A spin-4 Bose gas with collision energies 6, 5, 0, 3, 4: bounds for all particle numbers

N bosons of spin f = 4 share one spatial mode, so each has 9 states. With n_F the number of pairs of total spin F = 0, 2, 4, 6, 8,
H = 6 n₀ + 5 n₂ + 3 n₆ + 4 n₈.
Bound the ground-state energy E_N for every N, and the energy per pair e = lim 2E_N/N².

Bounds are rounded outwards (lower ones down, upper ones up). Pair fractions are rounded to sum to 1.

The energy per pair is linear in the fractions x_F of pairs with each F, and any condensate bounds it from above. In one Zeeman state the x_F are squared Clebsch–Gordan coefficients, and the energies are about 4 for |4⟩, 3.533 for |3⟩, 2.487 for |2⟩, 3.285 for |1⟩ and 3.517 for |0⟩. The lowest has x = (0, 0, 45/143, 14/55, 28/65). Among all superpositions of two Zeeman states, the following have the two lowest interior minima. The state √p |4⟩ + √(1 − p) |−2⟩ has 4 p² + (1778/715) (1 − p)² + (1168/429) p(1 − p), which is at most 2.151 at p = 0.299. The state √p |4⟩ + √(1 − p) |−1⟩ has 4 p² + (9865/3003) (1 − p)² + (1336/429) p(1 − p), which is at most 2.570 at p = 0.414. Varying all 9 amplitudes gives e ≤ 2.115, with x ≈ (0, 0.0462, 0.4262, 0.2263, 0.3013).

For k = 1, …, 8, the rank-k multipole's square, N + 2 Σ R_k(F) n_F with the 6j symbol R_k(F) = 9{4 4 F; 4 4 k}, isn't negative. So G_k = Σ R_k(F) x_F ≥ −1/(N − 1), which tends to 0. Minimizing over the x_F under such conditions bounds e from below. Start from e ≥ 0 at x₄ = 1, and each time impose the violated one that gains most. Bounds come from the unrounded minima.
1. G₁ = (−20 x₀ − 17 x₂ − 10 x₄ + x₆ + 16 x₈)/20 is −0.5 there. Imposing G₁ ≥ 0 gives e ≥ 1.538, at x₄ = 8/13 and x₈ = 5/13. In its place, G₅ (which was −0.29) would give 1.223, G₄ (which was −0.23) would give 1.134 and G₂ (which was −0.15) would give 0.779.
2. G₅ = (−572 x₀ + 247 x₂ − 166 x₄ + 241 x₆ + 16 x₈)/572 is −0.168 there. Imposing G₅ ≥ 0 gives e ≥ 1.918, at x₄ = 64/143, x₆ = 16/55 and x₈ = 17/65. In its place, G₄ (which was −0.11) would give 1.843.
3. G₂ = (1540 x₀ + 883 x₂ − 230 x₄ − 791 x₆ + 784 x₈)/1540 is −0.0831 there. Imposing G₂ ≥ 0 gives e ≥ 2.114, at x₂ ≈ 0.046, x₄ ≈ 0.426, x₆ ≈ 0.226 and x₈ ≈ 0.302.
All 8 now hold. As Σ x_F = 1,
6 x₀ + 5 x₂ + 3 x₆ + 4 x₈ = 31756/15015 + (158/231) G₁ + (514/105) G₅ + (92/39) G₂ + (35562/5005) x₀,
so for every N, (31756/15015) N(N − 1) − (119192/15015) N ≤ 2E_N ≤ 2.115 N(N − 1).

Before rounding, the two sides agree within 10⁻⁵, so no condensate beats the best one found by more than that, while the mean over all pair states is 46/15. Unrounded, the best condensate has G₁ ≈ 0, G₂ ≈ 0, G₃ ≈ 0.23, G₄ ≈ 0.0047, G₅ ≈ 0, G₆ ≈ 0.18, G₇ ≈ 0.19, G₈ ≈ 0.067.

At finite N, the bounds on E_N are:
N | ≥ (same certificate) | ≥ (linear program at this N) | ≤ (diagonalization) | ≤ (condensate)
6 | 7.9 | 14.4 | 19.6 | 31.8
8 | 27.4 | 34.5 | 45.5 | 59.3
9 | 40.4 | 47.5 | 58.5 | 76.2
12 | 91.9 | 97.9 | 116.8 | 139.6
16 | 190.2 | 191.9 | 226.5 | 253.8